Quantum bond vibrations in an acyclic C₇H₉ skeleton

In a Su–Schrieffer–Heeger model without Coulomb terms, 7 π electrons in all, each of spin ½, move on 7 carbon atoms, bonded along 1–2–3–4–5, 2–7, 4–6. The one-electron matrix h has −t on each of the 6 bonds, and each t is the coordinate of its own untruncated oscillator, with the potential (t − 1)²/κ and the quantum ω. In units of an unstrained bond's hopping, κ = 0.5 and ω = 0.2. Enclose the ground energy E, counted from the free oscillators' zero-point energy.

Bounds are rounded outwards (lower ones down, upper ones up), and both terms of a bond's energy are rounded so as to lower it. The tables' gaps come from the printed numbers.

At t = 1, det(x + h) = x³(x − 2)(x + 2)(x² − 2). The occupied Hückel levels are −2.000, −1.414, 0, 0, the last singly, which give −6.828. A Lewis structure that doubles 2–7, 4–6, at t = 1.5, gives E ≤ −2·2.5 = −5.

At any geometry the electrons' energy is at least −tr|X|, with X = h − μ, and tr|X| ≤ tr(A + XA⁻¹X)/2 for every matrix A > 0. That is quadratic in the t's, so H lies above a set of softened harmonic oscillators. For μ = 0 and a diagonal A, each atom adds −A/2. A bond gains −ct², with c the mean of 1/A on its two atoms, and its ground energy is −c/(1 − κc) + (ω/2)(√(1 − κc) − 1).
A = 1.8, as in McClelland's bound, gives E ≥ −7·0.9 − 6(0.7693 + 0.0151) = −11.0064. Better, take A = 1.4 on the four atoms with one bond, 1.9 on the one atom with two bonds and 2.4 on the two atoms with three bonds:
four bonds of type 1–3: c = 95/168, 1 − κc = 241/336, energy −0.7884 − 0.0154
two bonds of type 2–3: c = 215/456, 1 − κc = 697/912, energy −0.617 − 0.0126
So E ≥ −(4·1.4 + 1·1.9 + 2·2.4)/2 − 4·0.8038 − 2·0.6296 = −10.6244.

From above, relaxing the bonds to t = 1 + κp, with p the bond order, moves the levels to −2.55, −1.85, 0, 0, at an elastic cost of 0.981. From the unrounded levels, that determinant gives E ≤ −7.808, and mixing in states with one phonon and one electron–hole pair gives E ≤ −7.847 (20 ms). The tables give upper minus lower bound relative to the upper bound's gain over Hückel, here 1.019. The choice A = |X|, with μ at the Fermi level, makes the inequality exact at one geometry, but here μ lies on the half-filled level, so |X| is singular. The first two rows are worked above, and the last bound is a separate certificate with a full matrix A.
A | E ≥ | gap
a number | −11.0064 | 310%
by number of bonds | −10.6244 | 273%
optimized (9 ms) | −8.543 | 68%

The optimized A leaves frequencies of 0.27, 0.27, 0.44, 0.46, 0.88, 0.88 times ω. Against the determinant it loses 0.735, 62% of that in the potential's minimum and 38% in zero-point energy, while the phonon admixture gains 0.039. Uncertified:
bonds | relaxed t | mean t in the lower bound
1–2, 2–7, 4–5, 4–6 | 1.30 | 1.30
2–3, 3–4 | 1.24 | 1.24

one change | range of relaxed t | E ≥, optimized A | E ≤ | gap
ω = 0.03 | as above | −8.265 | −7.814 | 46%
ω = 0.3 | as above | −8.675 | −7.865 | 78%
ω = 0.5 | as above | −8.902 | −7.895 | 94%
ω = 1 | as above | −9.361 | −7.953 | 125%
κ = 0.1 | 1.05 to 1.06 | −7.288 | −7.033 | 124%
κ = 0.2 | 1.10 to 1.12 | −7.619 | −7.238 | 93%
κ = 0.3 | 1.15 to 1.18 | −7.933 | −7.442 | 80%
κ = 1.2 | 1.57 to 1.74 | −10.669 | −9.256 | 58%
κ = 1.5 | 1.70 to 1.93 | −11.594 | −9.857 | 57%